Building a superpotential for the Cornell potential for charmonium, one function at a time

In the continuum in three dimensions, H = −0.625∇² + V(r), in GeV and GeV⁻¹, for two quarks of mass 1.6, with V(r) = −0.4/r + 0.15r. Bound the lowest level E with ℓ = 2 and with ℓ = 4 by factorizing H. Errors are relative to the kinetic energy.

Bounds are rounded outwards (lower ones down, upper ones up). Errors come from the printed numbers, unless stated otherwise.

For ℓ = 2 and any φ(r), let A = d/dr − 3/r + φ. On reduced radial functions H = 0.625A†A + L, where L = V + 0.625(φ′ + 6φ/r − φ²), so E ≥ inf L (Barta), as A†A ≥ 0. If the solution of Au = 0 has a finite norm and energy, it gives the upper bound ⟨L⟩. Maximizing inf L is a convex problem. Of 32 candidate terms, each step adds the one that does best and can be rounded and proved in interval arithmetic, with near ties going to the shorter formula. A few of the others, picked by rank, are compared with it, using unrounded and uncertified optima. The tables give each step's bounds, L at a few radii, and the time to round and prove the lower bound. Errors are measured from the middle of the node count's interval.

1. Alone, √(1 + r) leaves an error of 7.8%. Using a constant instead would make it 2.6 times as large, and using 1/(10 + r) instead would make it 3.8 times as large. With φ = 0.34√(1 + r), L = −0.4/r − 0.07225 + 0.07775r + 1.275√(1 + r)/r + 0.10625/√(1 + r) ≥ 0.897, tightest at r ≈ 4.3. Here u = r³ exp(−17(1 + r)^(3/2)/75).
2. Adding r/√(100 + r²) removes 96% of the error. That gain would be 96% as large with r/(4 + r²), 78% with √(10 + r) and under 1% with 1/r. With φ = 0.146√(1 + r) + 1.083r/√(100 + r²), L = −0.4/r − 0.0133225 + 0.1366775r + 0.5475√(1 + r)/r + 0.045625/√(1 + r) − 0.1976475r√(1 + r)/√(100 + r²) + 4.738125/√(100 + r²) − 0.733055625r²/(100 + r²) − 0.676875r²/(100 + r²)^(3/2) ≥ 0.9254, tightest at r ≈ 2.7 and 5.1. Here u = r³ exp(−73(1 + r)^(3/2)/750 − 1.083√(100 + r²)).
3. Adding e^(−0.1r) removes 52% of the error. That gain would be 95% as large with a constant, 29% with r e^(−0.1r) and under 1% with 1/r. With φ = 0.315√(1 + r) + 0.442r/√(100 + r²) − 0.2083e^(−0.1r), φ′ = 0.1575/√(1 + r) + 44.2/(100 + r²)^(3/2) + 0.02083e^(−0.1r) and L ≥ 0.92596, tightest at r ≈ 2.3 and 4.9.
4. Adding 1/√r removes 98% of the error. That gain would be 99% as large with √r. With φ = 0.457√(1 + r) − 0.0909r/√(100 + r²) − 0.41515e^(−0.1r) + 0.039461/√r, φ′ = 0.2285/√(1 + r) − 9.09/(100 + r²)^(3/2) + 0.041515e^(−0.1r) − 0.0197305/r^(3/2) and L ≥ 0.9264732, tightest at r ≈ 2.0, 4.0 and 6.1.

A validated node count gives 0.926481867 < E < 0.926481868, with a kinetic energy near 0.377.
step | lower | error | upper | error | L(2) | L(3) | L(4.3) | L(5.7) | L(8) | time
1 | 0.897 | 7.8% | 0.9289 | 0.64% | 1.049 | 0.931 | 0.898 | 0.921 | 1.013 | 10 ms
2 | 0.9254 | 0.29% | 0.926503 | 0.0056% | 0.9272 | 0.9256 | 0.9257 | 0.9259 | 0.9435 | 50 ms
3 | 0.92596 | 0.14% | 0.9264879 | 0.0016% | 0.92605 | 0.92615 | 0.92607 | 0.92634 | 0.93578 | 90 ms
4 | 0.9264732 | 0.0023% | 0.9264818723 | 1.3×10⁻⁶% | 0.9264735 | 0.9264793 | 0.9264739 | 0.9264744 | 0.9265795 | 0.2 s

Refitting without one term multiplies the final unrounded error by 180 (√(1 + r)), 9.8 (r/√(100 + r²)), 120 (e^(−0.1r)) and 61 (1/√r). At step 4 the dual optimum (uncertified), the lowest-energy distribution that these terms can't rule out, puts probabilities 0.092, 0.644 and 0.264 at r ≈ 2.01, 3.88 and 6.29. Its ⟨r⟩ ≈ 4.34 and ⟨V⟩ ≈ 0.550 compare with the true 4.34 and 0.550.

For ℓ = 4, L = V + 0.625(φ′ + 10φ/r − φ²).

1. Alone, √(2 + r) leaves an error of 6.0%. Using a constant instead would make it 2.2 times as large, and using 1/(20 + r) instead would make it 2.9 times as large. With φ = 0.31√(2 + r), L = −0.4/r − 0.120125 + 0.0899375r + 1.9375√(2 + r)/r + 0.096875/√(2 + r) ≥ 1.3, tightest at r ≈ 5.9. Here u = r⁵ exp(−31(2 + r)^(3/2)/150).
2. Adding 1/(20 + r) removes 99% of the error. That gain would be 99% as large with e^(−0.1r). With φ = 0.4709√(2 + r) − 11.902/(20 + r), L = −0.4/r − 0.2771835125 + 0.01140824375r + 2.943125√(2 + r)/r + 0.14715625/√(2 + r) + 7.00581475√(2 + r)/(20 + r) − 74.3875/(r(20 + r)) − 81.0972525/(20 + r)² ≥ 1.32932, tightest at r ≈ 5.6. Here u = r⁵ (20 + r)^(11.902) exp(−4709(2 + r)^(3/2)/15000).
3. Adding r/(4 + r²) removes 95% of the error. That gain would be 94% as large with r e^(−0.01r²). With φ = 0.4687√(2 + r) − 11.467/(20 + r) − 0.07146r/(4 + r²), φ′ = 0.23435/√(2 + r) + 11.467/(20 + r)² + 0.07146(2 + r)(r − 2)/(4 + r²)² and L ≥ 1.329606, tightest at r ≈ 4.4 and 7.3.

A validated node count gives 1.329620754 < E < 1.329620755, with a kinetic energy near 0.490.
step | lower | error | upper | error | L(3) | L(4.6) | L(6) | L(7.5) | L(10) | time
1 | 1.3 | 6.0% | 1.3329 | 0.67% | 1.504 | 1.326 | 1.300 | 1.329 | 1.438 | 8 ms
2 | 1.32932 | 0.061% | 1.32962118 | 0.000087% | 1.33292 | 1.32958 | 1.32935 | 1.32961 | 1.32980 | 30 ms
3 | 1.329606 | 0.0030% | 1.3296207625 | 1.6×10⁻⁶% | 1.329884 | 1.329607 | 1.329611 | 1.329607 | 1.329692 | 80 ms

At step 3 the dual optimum (uncertified), the lowest-energy distribution that these terms can't rule out, puts probabilities 0.45 and 0.55 at r ≈ 4.51 and 7.33. Its ⟨r⟩ ≈ 6.06 and ⟨V⟩ ≈ 0.839 compare with the true 6.06 and 0.840.

These factorizations alone put the excitation energy between 0.403124 and 0.403148.